From D towards DQG, one inequality at a time: HONCO with C–O1 at 2.3 Å, (8e, 7o)

The model geometry is planar Cs, with these bond lengths in Å: C–O1 1.16; C–N 1.20; N–O2 1.37; O2–H 0.97. Angles: O2–N–C 135°, O1–C–N 164°, H–O2–N 105°. Dihedrals: O2–N–C–O1 180°, H–O2–N–C 180°. From there C–O1 is set to 2.3 Å, the pieces moving rigidly. H is the Coulomb Hamiltonian of 8 electrons in the 7 natural orbitals of a ¹A′ CASSCF/cc-pVDZ solution, with 11 inner orbitals (9 a′, 2 a″) kept full. This finite model is defined by its integrals in double precision, and its lower bounds say nothing about the continuum.

Orbitals (Cs labels; main atomic weights):
1 (a′): on C; C 2s 62%, C 2p 28%
2 (a′): in-plane π(C–N); N 2p 62%, C 2p 23%
3 (a″): π(C–N); N 2p 61%, C 2p 36%
4 (a′), 5 (a′): O1 2p
6 (a′): in-plane π*(C–N); C 2p 69%, N 2p 21%
7 (a″): π*(C–N); C 2p 61%, N 2p 35%

The determinant Φ with occupations |2222000⟩ lies at −242.3113 hartree. E is H's lowest singlet eigenvalue, in millihartree (mEh) from there, and −E will be called the correlation energy. Starting from the D lower bound, how much does each short violated inequality of type Q or G buy?

Energy bounds are rounded outwards (lower ones down, upper ones up). The gaps and percentages that follow come from the printed numbers.

⟨H⟩ is linear in the one- and two-electron density matrices (the moments), so its minimum under conditions that every state obeys is a lower bound, here certified in interval arithmetic. The minimizing moments are called the optimum. With annihilators a, occupations n = a†a and their total N, ⟨B†B⟩ ≥ 0 for any linear combination B of monomials aa (D), a†a† (Q) or a†a (G). The moments are spin-invariant, and obey the sum rules ⟨X(N − 8)⟩ = ⟨XS_z⟩ = 0 for X = 1 or a†a.

Full CI (260 ¹A′ functions) gives a state Ψ with the leading weights |2222000⟩ 0.745, |2220200⟩ 0.186, |2112011⟩ 0.017, |2202002⟩ 0.014, |2022020⟩ 0.013, |2110211⟩ 0.0043 and occupations 1.983, 1.939, 1.938, 1.601, 0.402, 0.070, 0.068. Another singlet lies only about 9.6 mEh higher, so an optimum may resemble a mixture of states more than Ψ. Ψ proves E ≤ −106.9 and is numerically exact, so a lower bound's gap to that is its own slack. D gives E ≥ −4432.3, a gap of 4046% of the correlation energy, and DQG gives E ≥ −127.5 (19%, in 0.1 s). Each step below finds a few monomials that expose a violation in the last optimum, imposes the condition on all their combinations (a small block of its matrix), and minimizes again. Progress is given as a share of the way from D to DQG. Moments are uncertified, and those of the D optimum include the occupations 0.589, 3.549, 0.000, 0.014, 3.431, 0.417, 0.000.

Step 1. The optimum violates G on orbitals 2 [in-plane π(C–N)] and 5 [O1 2p]. For B = a†₂↑a₅↓, B†B = (1−n₂↑)n₅↓ = n₅↓ − n₂↑n₅↓ has the mean 0.006 in Ψ, but −4.391 in that optimum. Then E ≥ −4299.7, up by 132.6, and 3.1% of the way.

Step 2. The optimum violates G on orbitals 3 [π(C–N)] and 5 [O1 2p]. For B = a†₅↑a₃↓, B†B = n₃↓(1−n₅↑) = n₃↓ − n₃↓n₅↑ has the mean 0.774 in Ψ, but −2.741 in that optimum. Then E ≥ −4288.6, up by 11.1, and 3.3% of the way.

Step 3. The optimum violates G on orbitals 2 [in-plane π(C–N)] and 4 [O1 2p]. For B = a†₄↑a₂↓, B†B = n₂↓(1−n₄↑) = n₂↓ − n₂↓n₄↑ has the mean 0.194 in Ψ, but −5.341 in that optimum. Then E ≥ −4191.6, up by 97.0, and 5.6% of the way.

Step 4. The optimum violates G on orbitals 3 [π(C–N)] and 4 [O1 2p]. For B = a†₃↑a₄↓, B†B = (1−n₃↑)n₄↓ = n₄↓ − n₃↑n₄↓ has the mean 0.025 in Ψ, but −2.881 in that optimum. Then E ≥ −3717.3, up by 474.3, and 17% of the way.

Step 5. The optimum violates G on orbitals 1 [on C], 2 [in-plane π(C–N)], 5 [O1 2p] and 6 [in-plane π*(C–N)]. Take B₁ = a†₅↑a₂↓ and B₂ = a†₁↑a₆↓.
rounded mean of | Ψ | after step 4
B₁†B₁ = n₂↓(1−n₅↑) = n₂↓ − n₂↓n₅↑ | 0.774 | 0.031
B₂†B₂ = (1−n₁↑)n₆↓ = n₆↓ − n₁↑n₆↓ | 0.005 | 0.001
B₁†B₂ = a†₂↓a₅↑a†₁↑a₆↓ = −a†₁↑a†₂↓a₆↓a₅↑ | 0.013 | −1.130
In the last column the cross term's size exceeds the Cauchy–Schwarz limit √(0.031×0.001) = 0.006. For B = B₁ + B₂, ⟨B†B⟩ = 0.031 + 0.001 − 2×1.130 = −2.228, against 0.805 in Ψ. Then E ≥ −3634.8, up by 82.5, and 19% of the way.

Step 6. The optimum violates G on orbitals 1 [on C], 3 [π(C–N)], 5 [O1 2p] and 7 [π*(C–N)]. Take B₁ = a†₅↑a₃↓ and B₂ = a†₁↑a₇↓.
rounded mean of | Ψ | after step 5
B₁†B₁ = n₃↓(1−n₅↑) = n₃↓ − n₃↓n₅↑ | 0.774 | 0.000
B₂†B₂ = (1−n₁↑)n₇↓ = n₇↓ − n₁↑n₇↓ | 0.003 | −0.057
B₁†B₂ = a†₃↓a₅↑a†₁↑a₇↓ = −a†₁↑a†₃↓a₇↓a₅↑ | −0.014 | 1.080
The last column's −0.057 for B₂ is already impossible, and the cross term makes it worse. For B = B₁ − B₂, ⟨B†B⟩ = 0.000 − 0.057 − 2×1.080 = −2.217, against 0.805 in Ψ. Then E ≥ −3546.8, up by 88.0, and 21% of the way.

Step 7. The optimum violates G on orbitals 1 [on C] and 2 [in-plane π(C–N)]. For B = a†₂↑a₁↓, B†B = n₁↓(1−n₂↑) = n₁↓ − n₁↓n₂↑ has the mean 0.030 in Ψ, but −1.426 in that optimum. Then E ≥ −3463.5, up by 83.3, and 23% of the way.

Step 8. The optimum violates G on orbitals 1 [on C] and 3 [π(C–N)]. For B = a†₃↑a₁↓, B†B = n₁↓(1−n₃↑) = n₁↓ − n₁↓n₃↑ has the mean 0.030 in Ψ, but −1.150 in that optimum. Then E ≥ −3403.1, up by 60.4, and 24% of the way.

Step 9. The optimum violates G on orbitals 4 [O1 2p] and 7 [π*(C–N)]. For B = a†₄↑a₇↓, B†B = (1−n₄↑)n₇↓ = n₇↓ − n₄↑n₇↓ has the mean 0.007 in Ψ, but −2.106 in that optimum. Then E ≥ −3326.2, up by 76.9, and 26% of the way.

Step 10. The optimum violates G on orbitals 4 [O1 2p] and 6 [in-plane π*(C–N)]. For B = a†₄↑a₆↓, B†B = (1−n₄↑)n₆↓ = n₆↓ − n₄↑n₆↓ has the mean 0.007 in Ψ, but −0.752 in that optimum. Then E ≥ −3297.3, up by 28.9, and 26% of the way.

Some later steps, taken in the same way:
step | type | the block's lowest eigenvalue | E ≥ | of the way | gap over −E
15 | G | −0.74 | −3116.6 | 31% | 2815%
20 | Q | −0.56 | −2852.4 | 37% | 2568%
30 | Q | −0.39 | −2442.5 | 46% | 2185%
40 | Q | −0.38 | −2147.6 | 53% | 1909%

At step 10, withdrawing the block of step 1, 2, 3, 4, 5, 6, 7, 8, 9 or 10 would cost 24.7, under 0.1, 857.2, 752.2, 254.4, 137.1, 212.8, 103.0, 79.3 or 28.9 mEh. After step 40, the whole matrices still have an eigenvalue of −0.70 in Q and −2.7 in G.